Effective mass along ∇y from the ground state's density, in an orthorhombic lattice with space group Pnn2

In the infinite continuum, H = −∇² + (∇²√ρ)/√ρ has ground state √ρ, where

ρ = 1 − 0.5 C₁ − 0.25 C₂ − 0.2 C₃ + 0.8 C₄
C₁ = cos x cos y
C₂ = cos y cos z
C₃ = cos y sin z
C₄ = sin x sin y cos z

The coordinates are the phases of the reciprocal basis vectors, in which ∇² = ∂x² + 0.75∂y² + 1.25∂z². For small k along ∇y the lowest band is φ|k|². Bound φ = m/m*, which is also a mean-field condensate's superfluid fraction at this density.

Bounds are rounded outwards (lower ones down, upper ones up). Percentages come from the printed numbers.

For periodic u, the state √ρ exp(iκ(y + u)) has energy κ²J, where J = ⟨ρ|∇(y + u)|²⟩ is a mean over the cell. The best u is exact to order κ², so φ = min J/0.75. Subdividing the cell proves 0.13 ≤ ρ ≤ 1.87, so φ ≥ 0.13. By Cauchy–Schwarz, any conserved current also gives a lower bound. A uniform one gives φ ≥ 1/⟨1/ρ⟩ ≥ 0.77, and straight streamlines (Leggett) the mean of each line's harmonic mean, φ ≥ 0.80. At fixed y, ρ averages to 1, so no u(y) improves on φ ≤ 1.

Any u has a residual r = ∇·ρ∇(y + u), and correcting it would lower J by exactly ⟨r (−∇·ρ∇)⁻¹ r⟩. Replacing ρ there by its extremes puts the minimum between J − R/0.13 and J − R/1.87, where R = ⟨r (−∇²)⁻¹ r⟩. These 19 waves are needed, with −∇²f = tf:

wave | t | mean square
f₁ = cos x sin y | 1.75 | 1/4
f₂ = sin y sin z | 2 | 1/4
f₃ = sin y cos z | 2 | 1/4
f₄ = sin x cos y cos z | 3 | 1/8
f₅ = sin x | 1 | 1/2
f₆ = sin 2y | 3 | 1/2
f₇ = sin x cos 2y | 4 | 1/4
f₈ = sin 2x cos z | 5.25 | 1/4
f₉ = cos x sin 2y sin z | 5.25 | 1/8
f₁₀ = cos x sin 2y cos z | 5.25 | 1/8
f₁₁ = sin x sin 2z | 6 | 1/4
f₁₂ = sin x cos 2z | 6 | 1/4
f₁₃ = cos 2x sin 2y | 7 | 1/4
f₁₄ = sin 2y sin 2z | 8 | 1/4
f₁₅ = sin 2y cos 2z | 8 | 1/4
f₁₆ = sin 2x cos 2y cos z | 8.25 | 1/8
f₁₇ = sin x cos 2y sin 2z | 9 | 1/8
f₁₈ = sin x cos 2y cos 2z | 9 | 1/8
f₁₉ = cos 2x sin 2y cos 2z | 12 | 1/8

∇y·∇C₁ = −0.75 f₁, ∇y·∇C₂ = −0.75 f₃, ∇y·∇C₃ = −0.75 f₂ and ∇y·∇C₄ = 0.75 f₄. So u = 0 has r = 0.375 f₁ + 0.15 f₂ + 0.1875 f₃ + 0.6 f₄ and R = 0.375²×(1/4)/1.75 + 0.15²×(1/4)/2 + 0.1875²×(1/4)/2 + 0.6²×(1/8)/3 ≈ 0.04230, giving 0.566 ≤ φ ≤ 0.970, which gains nothing from below. Next vary u in f₁, f₂, f₃ and f₄.

−∇·(C₁∇f₁) = (3/8) f₆ + (7/8) f₁₃
−∇·(C₂∇f₁) = (5/4) f₁₀
−∇·(C₃∇f₁) = (5/4) f₉
−∇·(C₄∇f₁) = (1/2) f₈ − (7/8) f₁₆
−∇·(C₁∇f₂) = (11/8) f₉
−∇·(C₂∇f₂) = f₁₄
−∇·(C₃∇f₂) = (3/8) f₆ − f₁₅
−∇·(C₄∇f₂) = (5/8) f₁₁ − f₁₇
−∇·(C₁∇f₃) = (11/8) f₁₀
−∇·(C₂∇f₃) = (3/8) f₆ + f₁₅
−∇·(C₃∇f₃) = f₁₄
−∇·(C₄∇f₃) = −(3/8) f₇ + (5/8) f₁₂ − f₁₈
−∇·(C₁∇f₄) = (13/16) f₈ + (19/16) f₁₆
−∇·(C₂∇f₄) = (1/4) f₅ + (5/8) f₇ + (7/8) f₁₂ + (5/4) f₁₈
−∇·(C₃∇f₄) = (7/8) f₁₁ + (5/4) f₁₇
−∇·(C₄∇f₄) = (3/16) f₆ − (7/16) f₁₃ + (1/2) f₁₅ − (3/4) f₁₉

With coefficients c₁, c₂, c₃ and c₄, J = 0.75 − 0.1875 c₁ − 0.075 c₂ − 0.09375 c₃ − 0.15 c₄ + 0.4375 c₁² + 0.5 c₂² + 0.5 c₃² + 0.375 c₄². Near its minimum, u = 0.21 f₁ + 0.07 f₂ + 0.09 f₃ + 0.2 f₄ has J ≈ 0.7077 and
r = 0.0075 f₁ + 0.01 f₂ + 0.0075 f₃ + 0.0125 f₅ + 0.0230625 f₆ + 0.05825 f₇ − 0.00275 f₈ + 0.100625 f₉ + 0.1275 f₁₀ − 0.00125 f₁₂ + 0.161875 f₁₃ + 0.0355 f₁₄ − 0.0715 f₁₅ + 0.26575 f₁₆ + 0.106 f₁₇ + 0.1345 f₁₈ + 0.12 f₁₉.
Then R ≈ 0.00380 (its largest parts being 28% from f₁₆, 25% from f₁₃ and 10% from f₁₀), so 0.904 ≤ φ ≤ 0.941. The best u has the symmetry of ∇y·∇ρ, and all such waves up to a cutoff give:

symmetrized waves in u | J/0.75 ≤ | φ ≥ | φ ≤ | width/(1 − φ) | time
7 with t ≤ 3 | 0.944 | 0.904 | 0.941 | 58% | 0.6 ms
17 with t ≤ 6 | 0.943 | 0.910 | 0.940 | 47% | 0.7 ms
38 with t ≤ 11 | 0.9379 | 0.9308 | 0.9374 | 10% | 0.9 ms
86 with t ≤ 18 | 0.9369 | 0.9351 | 0.9368 | 2.7% | 2 ms
196 with t ≤ 32 | 0.93658 | 0.93618 | 0.93655 | 0.58% | 5 ms
436 with t ≤ 54 | 0.936497 | 0.936447 | 0.936494 | 0.074% | 11 ms

So 1.067812 ≤ m*/m ≤ 1.067867. Second order in ρ − 1 gives 1 − 0.04230/0.75, which is provably too high, by about 11% of 1 − φ. Along ∇x, φ lies in [0.9306, 0.9307], so that direction is heavier. Along ∇z, φ lies in [0.9449, 0.9450], so that direction is lighter.

Changing the modulation gives:

ρ | second order | certified φ
1 − 0.25 C₁ − 0.125 C₂ − 0.1 C₃ + 0.4 C₄ | 0.9859 | [0.9855, 0.9856]
1 − 0.25 C₂ − 0.2 C₃ + 0.8 C₄ | 0.9704 | [0.9682, 0.9683]
1 − 0.5 C₁ − 0.2 C₃ + 0.8 C₄ | 0.9495 | [0.9445, 0.9446]
1 − 0.5 C₁ − 0.25 C₂ + 0.8 C₄ | 0.9474 | [0.9414, 0.9415]
1 − 0.5 C₁ − 0.25 C₂ − 0.2 C₃ | 0.9636 | [0.9610, 0.9611]